The 0–0 Franck–Condon factor for ¹³⁰Te³⁵Cl → ¹³⁰Te³⁵Cl⁺

In the photoionization of ¹³⁰Te³⁵Cl, each electronic state has a vibrational Hamiltonian H = −B d²/dρ² + V on ρ = r/rₑ > 0, where r is the bond length and z = 1 − 1/ρ. In cm⁻¹, for the reduced mass 27.552 u, without rotation or electron spin:

¹³⁰Te³⁵Cl (²Π): rₑ = 2.334 Å, B = 0.1123, V = 329000z² − 477000z³ − 431000z⁴ − 1514000z⁵ + 33000000z⁶, fitted to CCSD(T)/def2-TZVPP energies from 2.13 to 2.64 Å.
¹³⁰Te³⁵Cl⁺ (³Σ⁻): rₑ = 2.243 Å, B = 0.1216, V = 408400z² − 617000z³ − 688000z⁴ − 1808000z⁵ + 41000000z⁶, fitted to CCSD(T)/def2-TZVPP energies from 2.05 to 2.52 Å.

Outside those ranges each V is only made to keep a single well. These rounded numbers define the problem. Use energy bounds to enclose q, the squared overlap in r of the two exact ground states. All claims are about this model, not about experiment.

Bounds, including any figure marked "at least", are rounded outwards (lower ones down, upper ones up), with Eckart's ε − L and α rounded up, and β − L down. Percentages, ratios and ⟨V⟩ (as ε less the kinetic energy) come from the printed numbers, but ε − L for several functions does not.

If a trial state has energy ε, and L ≤ E₀ and ε < β ≤ E₁, then Eckart's inequality limits its angle α from the ground state: sin²α ≤ (ε − L)/(β − L), in radians. A better L is Temple's, ε − σ²/(β − ε), where σ² is the energy variance. Kratzer's potential D(z − η)² supplies a first L, and β, through its levels D(1 − η)²(1 − g/n²), with g = D/B and n = v + ½ + √(g + ¼).

For ¹³⁰Te³⁵Cl, V ≥ 255700(z − 0.00026)² − 0.08 (g = 2276900) gives L = 169.2, and V ≥ 255000z² − 1 gives β = 505.9. The state ρ^1709.1 exp(−1707ρ) has kinetic energy 0.1123·1707²/3417.2 = 95.758 and ⟨V⟩ ≈ 96.088, so ε ≤ 191.846. Then sin²α ≤ 22.7/336.7, and α ≤ 0.263. Its energy variance is 34.81, so Temple's bound is L = 191.734, which gives sin²α ≤ 0.112/314.1 and α ≤ 0.0189. On a grid, uncertified, α = 0.0052.

For ¹³⁰Te³⁵Cl⁺, V ≥ 308100(z − 0.00025)² − 0.08 (g = 2533700) gives L = 193.3, and V ≥ 309000(z − 0.0007)² − 1 gives β = 578.9. The state ρ^1829.14 exp(−1827ρ) has kinetic energy 0.1216·1827²/3657.28 = 110.982 and ⟨V⟩ ≈ 111.415, so ε ≤ 222.397. Then sin²α ≤ 29.1/385.6, and α ≤ 0.279. Its energy variance is 47.37, so Temple's bound is L = 222.263, which gives sin²α ≤ 0.134/356.6 and α ≤ 0.0194. On a grid, uncertified, α = 0.0052.

In r the trial states decay as exp(−731.36247r) and exp(−814.53411r), and peak at 2.3369 and 2.2456 Å. With I(n, k) = Γ(n)/kⁿ their overlap is

I(3539.24, 1545.89658)/√(I(3419.2, 1462.72494)·I(3659.28, 1629.06822)) ≈ 0.49581 ≈ cos 1.05203.

Angles between states obey the triangle inequality, so with Temple's bounds the exact states are 1.05203 ± 0.0383 apart, and 0.213 ≤ q ≤ 0.280. The table's later rows mix in neighbouring powers of ρ, equally on both sides, and θ is the angle between the two trial states.

functions | L from | ε − L of ¹³⁰Te³⁵Cl | α of ¹³⁰Te³⁵Cl | ε − L of ¹³⁰Te³⁵Cl⁺ | α of ¹³⁰Te³⁵Cl⁺ | θ | q | width/0.246447 | time
1 | Kratzer | 22.7 | 0.263 | 29.1 | 0.279 | 1.0520 | [0.00, 0.77] | 312% | –
1 | Temple | 0.112 | 0.0189 | 0.134 | 0.0194 | 1.05203 | [0.213, 0.280] | 27% | 6 ms
3 | Temple | 0.111 | 0.0188 | 0.133 | 0.0194 | 1.05201 | [0.213, 0.280] | 27% | 8 ms
5 | Temple | 4.39×10⁻⁵ | 0.000374 | 5.59×10⁻⁵ | 0.000396 | 1.0513333 | [0.2457, 0.2471] | 0.57% | 20 ms
7 | Temple | 8.75×10⁻⁷ | 5.28×10⁻⁵ | 1.43×10⁻⁶ | 6.34×10⁻⁵ | 1.0513240 | [0.24633, 0.24654] | 0.085% | 20 ms
9 | Temple | 1.20×10⁻⁸ | 6.19×10⁻⁶ | 1.88×10⁻⁸ | 7.27×10⁻⁶ | 1.05132350 | [0.246423, 0.246447] | 0.0097% | 30 ms

Three functions gain almost nothing over one. From 1 to 9 functions the sum of Temple's two gaps shrinks 8000000-fold, but that of the angles, which go as their square roots, only 2800-fold. In the last row ¹³⁰Te³⁵Cl⁺ contributes 54% of the total. Harmonic states exp(−a(r − rₑ)²/2), with a₁ = 314.200 and a₂ = 364.265 Å⁻² and centres 0.091 Å apart, would give q = [2√(a₁a₂)/(a₁ + a₂)]·exp(−0.091²a₁a₂/(a₁ + a₂)) ≈ 0.246677, too high by at least 0.00023. In the Franck–Condon approximation, at least 75.3% of the transitions leave ¹³⁰Te³⁵Cl⁺ vibrationally excited. The nine functions put the zero-point energies in [191.81518, 191.81519] and [222.36120, 222.36121], so it changes by an amount in [30.54601, 30.54603] cm⁻¹.

Gaps and ratios use the printed bounds unless stated. Intermediate decimals and uncertified values are each rounded from full precision.